A Delsarte–Yudin test of orthogonal simplices with 6 and 9 vertices as a ground state of exp(−2r²) on S¹²

N = 15 classical particles lie on the unit sphere in ℝ¹³, and r is the chord between two. The energy E sums exp(−2r²) over all 105 pairs, and E₀ is its minimum. The candidate is the vertices of regular simplices of 6 and 9 points, centred at 0 in mutually orthogonal subspaces.

Bounds are rounded outwards (lower ones down, upper ones up). Unlike other decimals, differences from a bound (also as percentages) use its printed value, and shares of the slack are rounded so that they add up.

The simplices contain 15 pairs with inner product −1/5 and 36 pairs with inner product −1/8, and the other 54 pairs are orthogonal.

With t = x·y = 1 − r²/2, a pair has f(t) = exp(4t − 4). The zonal polynomials of S¹² are P₁ = t, P₂ = (13t² − 1)/12, P₃ = (5t³ − t)/4, P₄ = (85t⁴ − 30t² + 1)/56, P₅ = (323t⁵ − 170t³ + 15t)/168, … Decimals are calculated from unrounded values, and then rounded.
t | partners n (mean) | f | P₂ | P₃ | P₄ | P₅
−1/5 | 2 | 0.00822975 | −1/25 | 1/25 | −1/875 | −227/21875
−1/8 | 24/5 | 0.011109 | −17/256 | 59/2048 | 323/32768 | −2423/262144
0 | 36/5 | 0.0183156 | −1/12 | 0 | 1/56 | 0
So E/N = ½ Σ n f = 0.100828. The candidate's structure factors S_k = 1 + Σ n P_k are S₁ = 0, S₂ = 1/800, S₃ = 7797/6400, S₄ = 1.1736, S₅ = 0.93488, so it's a 1-design. Any configuration's S_k are sums of squares, and for h = Σ c_k P_k,
2E/N = 15c₀ − h(1) + Σ n (f − h) + Σ_(k≥1) c_k S_k.
A bound needs h ≤ f and c₁, c₂, … ≥ 0.

Interpolating f at its own −1/5, −1/5, −1/8, −1/8, 0, 0 gives Newton coefficients 0.00822975, 0.032919, 0.0729467, 0.10222, 0.116999, 0.102129, and h = 0.0324046 + 0.118103 P₁ + 0.194957 P₂ + 0.198332 P₃ + 0.120817 P₄ + 0.0531198 P₅. It proves E₀/N ≥ −0.1159, and misses the candidate by (c₂S₂ + c₃S₃ + c₄S₄ + c₅S₅)/2 ≈ 0.217.

In an ideal 2-design, the 14 partners would have Σt = −1, Σt² = 2/13. Radau quadrature puts them at −1 and the root of 169t + 11, that is at −1, −0.0651, with weights 0.09, 13.91. Let h touch f nearby. The divided differences of f at −1, −1/15, −1/15 are
order 0: 0.000335463, 0.0140285, 0.0140285
order 1: 0.0146711, 0.0561139
order 2: 0.044403
Newton's products expand as
t + 1 = 1 + P₁
(t + 1)(t + 1/15) = 28/195 + (16/15) P₁ + (12/13) P₂
So h = 0.0213824 + 0.0620343 P₁ + 0.0409874 P₂. The slack f − h = (t + 1)(t + 1/15)² f⁽³⁾(ξ)/6 is nonnegative, like every derivative of f. Hence E₀/N ≥ (15c₀ − h(1))/2 ≈ (15 × 0.0213824 − 0.124404)/2, and
0.09816 ≤ E₀/N ≤ 0.10083.

These bounds differ by 0.00267, which is 2.6% of the upper bound. Of the slack, 33.6% comes from t = −1/5, 18.3% from t = −1/8, 47.2% from t = 0 and 0.9% from S₂. The candidate is not a ground state: numerical descent reaches a verified E/N ≤ 0.10002, which is below the candidate's E/N by 0.000808, or 30% of the gap. So 0.09816 ≤ E₀/N ≤ 0.10002.

Lower degrees give 0.0963 (degree 1, contacts at −0.071).